Sharing the field among bonds: the XYZ model in a field on a square with a triangular roof

Each site has a spin ½ with Pauli matrices X, Y, Z, and a string is a product of these. Enclose the lowest eigenvalue E₀ of
  (a) H = −3X₁X₂ − 2Y₁Y₂ − 4X₁X₄ + Y₁Y₄ − 4X₁X₅ + Y₁Y₅ − 4X₂X₃ + Y₂Y₃ − 4X₂X₅ + Y₂Y₅ − 5X₃X₄ − 2Y₃Y₄ − 8Z₁ − 8Z₂ − 8Z₃ − 8Z₄ − 6Z₅
  (b) H = −5X₁X₂ − Y₁Y₂ − Z₁Z₂ − 4X₁X₄ − Y₁Y₄ + Z₁Z₄ − 3X₁X₅ − 2Y₁Y₅ − Z₁Z₅ − 4X₂X₃ − Y₂Y₃ + Z₂Z₃ − 3X₂X₅ − 2Y₂Y₅ − Z₂Z₅ − 4X₃X₄ − Y₃Y₄ + 2Z₃Z₄ − 8Z₁ − 8Z₂ − 3Z₃ − 3Z₄ − 8Z₅

Bounds are rounded outwards (lower ones down, upper ones up). Percentages come from the rounded numbers as printed.

(a) Giving each term its own lowest eigenvalue, E₀ ≥ −70. On one bond, ZZ = q = ±1 is conserved, so YY = −qXX and the second Z is q times the first. That leaves two anticommuting strings, so xXX + yYY + zZZ with fields −b and −b′ has the lowest level qz − √((x − qy)² + (b + qb′)²), listed below for q = 1 and then −1. Each site's field may be divided among its bonds so as to raise the total. Split H into the left sides of
  −3X₁X₂ − 2Y₁Y₂ − (5/2)Z₁ − (5/2)Z₂ ≥ min(−√(1² + 5²), −√(5² + 0²)) = −√26
  −4X₁X₄ + Y₁Y₄ − (5/2)Z₁ − (9/2)Z₄ ≥ min(−√(5² + 7²), −√(3² + 2²)) = −√74
  −4X₁X₅ + Y₁Y₅ − 3Z₁ − (7/2)Z₅ ≥ min(−√(5² + (13/2)²), −√(3² + (1/2)²)) = −√269/2
  −4X₂X₃ + Y₂Y₃ − (3/2)Z₂ − 5Z₃ ≥ min(−√(5² + (13/2)²), −√(3² + (7/2)²)) = −√269/2
  −4X₂X₅ + Y₂Y₅ − 4Z₂ − (5/2)Z₅ ≥ min(−√(5² + (13/2)²), −√(3² + (3/2)²)) = −√269/2
  −5X₃X₄ − 2Y₃Y₄ − 3Z₃ − (7/2)Z₄ ≥ min(−√(3² + (13/2)²), −√(7² + (1/2)²)) = −√205/2
So E₀ ≥ −√26 − √74 − √205/2 − 3√269/2 ≥ −45.4621.

For an upper bound, start from the state with Z₁ = Z₂ = Z₃ = Z₄ = Z₅ = 1. With c = cos θ and s = sin θ, U = exp(iθG/2) has U†PU = cP + i·sPG if P anticommutes with G. Apply U in turn for
  G = Y₁X₅, c₁ = 12/13, s₁ = −5/13
  G = Y₂X₅, c₂ = 12/13, s₂ = −5/13
  G = X₁Y₄, c₃ = 24/25, s₃ = −7/25
  G = X₂Y₃, c₄ = 24/25, s₄ = −7/25
Only products of the fixed strings have nonzero means in the starting state, so ⟨X₁X₂⟩ = s₁s₂ = 25/169, ⟨Y₁Y₂⟩ = ⟨Y₃Y₄⟩ = 0, ⟨X₁X₄⟩ = −s₃ = 7/25, ⟨Y₁Y₄⟩ = c₁s₃ = −84/325, ⟨X₁X₅⟩ = −s₁ = 5/13, ⟨Y₁Y₅⟩ = s₁c₂c₃ = −288/845, ⟨X₂X₃⟩ = −s₄ = 7/25, ⟨Y₂Y₃⟩ = c₂s₄ = −84/325, ⟨X₂X₅⟩ = −s₂ = 5/13, ⟨Y₂Y₅⟩ = c₁s₂c₄ = −288/845, ⟨X₃X₄⟩ = s₁s₂s₃s₄ = 49/4225, ⟨Z₁⟩ = c₁c₃ = 288/325, ⟨Z₂⟩ = c₂c₄ = 288/325, ⟨Z₃⟩ = c₄ = 24/25, ⟨Z₄⟩ = c₃ = 24/25, ⟨Z₅⟩ = c₁c₂ = 144/169. This gives ⟨H⟩ = −3·(25/169) − 4·(7/25) − 84/325 − 4·(5/13) − 288/845 − 4·(7/25) − 84/325 − 4·(5/13) − 288/845 − 5·(49/4225) − 8·(288/325) − 8·(288/325) − 8·(24/25) − 8·(24/25) − 6·(144/169) ≤ −41.6681.

Hence −45.4621 ≤ E₀ ≤ −41.6681, a gap of 9.1% of the trial energy's depth below the spectrum's mean (at 0). Numerically (uncertified) E₀ ≈ −42.3237, so the lower bound has 83% of the slack.

(b) Term by term, E₀ ≥ −68. Split H into the left sides of
  −5X₁X₂ − Y₁Y₂ − Z₁Z₂ − 2Z₁ − 2Z₂ ≥ min(−1 − √(4² + 4²), 1 − √(6² + 0²)) = −1 − 4√2
  −4X₁X₄ − Y₁Y₄ + Z₁Z₄ − (11/2)Z₁ − 2Z₄ ≥ min(1 − √(3² + (15/2)²), −1 − √(5² + (7/2)²)) = −1 − √149/2
  −3X₁X₅ − 2Y₁Y₅ − Z₁Z₅ − (1/2)Z₁ − 4Z₅ ≥ min(−1 − √(1² + (9/2)²), 1 − √(5² + (7/2)²)) = −1 − √85/2
  −4X₂X₃ − Y₂Y₃ + Z₂Z₃ − (11/2)Z₂ − 2Z₃ ≥ −1 − √149/2
  −3X₂X₅ − 2Y₂Y₅ − Z₂Z₅ − (1/2)Z₂ − 4Z₅ ≥ −1 − √85/2
  −4X₃X₄ − Y₃Y₄ + 2Z₃Z₄ − Z₃ − Z₄ ≥ min(2 − √(3² + 2²), −2 − √(5² + 0²)) = −7
So E₀ ≥ −12 − 4√2 − √85 − √149 ≥ −39.0830.

For an upper bound, start from the state with Z₁ = Z₂ = X₃X₄ = Z₅ = 1, Z₃Z₄ = −1. Apply U in turn for
  G = Y₁X₄, c₁ = 24/25, s₁ = −7/25
  G = Y₂X₃, c₂ = 12/13, s₂ = −5/13
  G = Y₁X₂, c₃ = 24/25, s₃ = −7/25
Then ⟨X₁X₂⟩ = s₁s₂c₃ − c₁s₃ = 3024/8125, ⟨Y₁Y₂⟩ = c₂s₃ = −84/325, ⟨Z₁Z₂⟩ = ⟨Y₃Y₄⟩ = c₁c₂ = 288/325, ⟨X₁X₄⟩ = −s₁c₃ + c₁s₂s₃ = 3024/8125, ⟨Y₁Y₄⟩ = ⟨Z₁Z₄⟩ = ⟨X₁X₅⟩ = ⟨Y₁Y₅⟩ = ⟨Y₂Y₃⟩ = ⟨Z₂Z₃⟩ = ⟨X₂X₅⟩ = ⟨Y₂Y₅⟩ = ⟨Z₃⟩ = ⟨Z₄⟩ = 0, ⟨Z₁Z₅⟩ = ⟨Z₁⟩ = c₁c₃ + s₁s₂s₃ = 7243/8125, ⟨X₂X₃⟩ = −s₂ = 5/13, ⟨Z₂Z₅⟩ = ⟨Z₂⟩ = c₂c₃ = 288/325, ⟨X₃X₄⟩ = ⟨Z₅⟩ = 1, ⟨Z₃Z₄⟩ = −c₁c₂ = −288/325. This gives ⟨H⟩ = −5·(3024/8125) + 84/325 − 288/325 − 4·(3024/8125) − 7243/8125 − 4·(5/13) − 288/325 − 4 − 288/325 + 2·(−288/325) − 8·(7243/8125) − 8·(288/325) − 8 ≤ −36.1726.

Hence −39.0830 ≤ E₀ ≤ −36.1726, a gap of 8.0% of the trial energy's depth below the spectrum's mean (at 0). Numerically E₀ ≈ −37.0126, so the lower bound has 71% of the slack.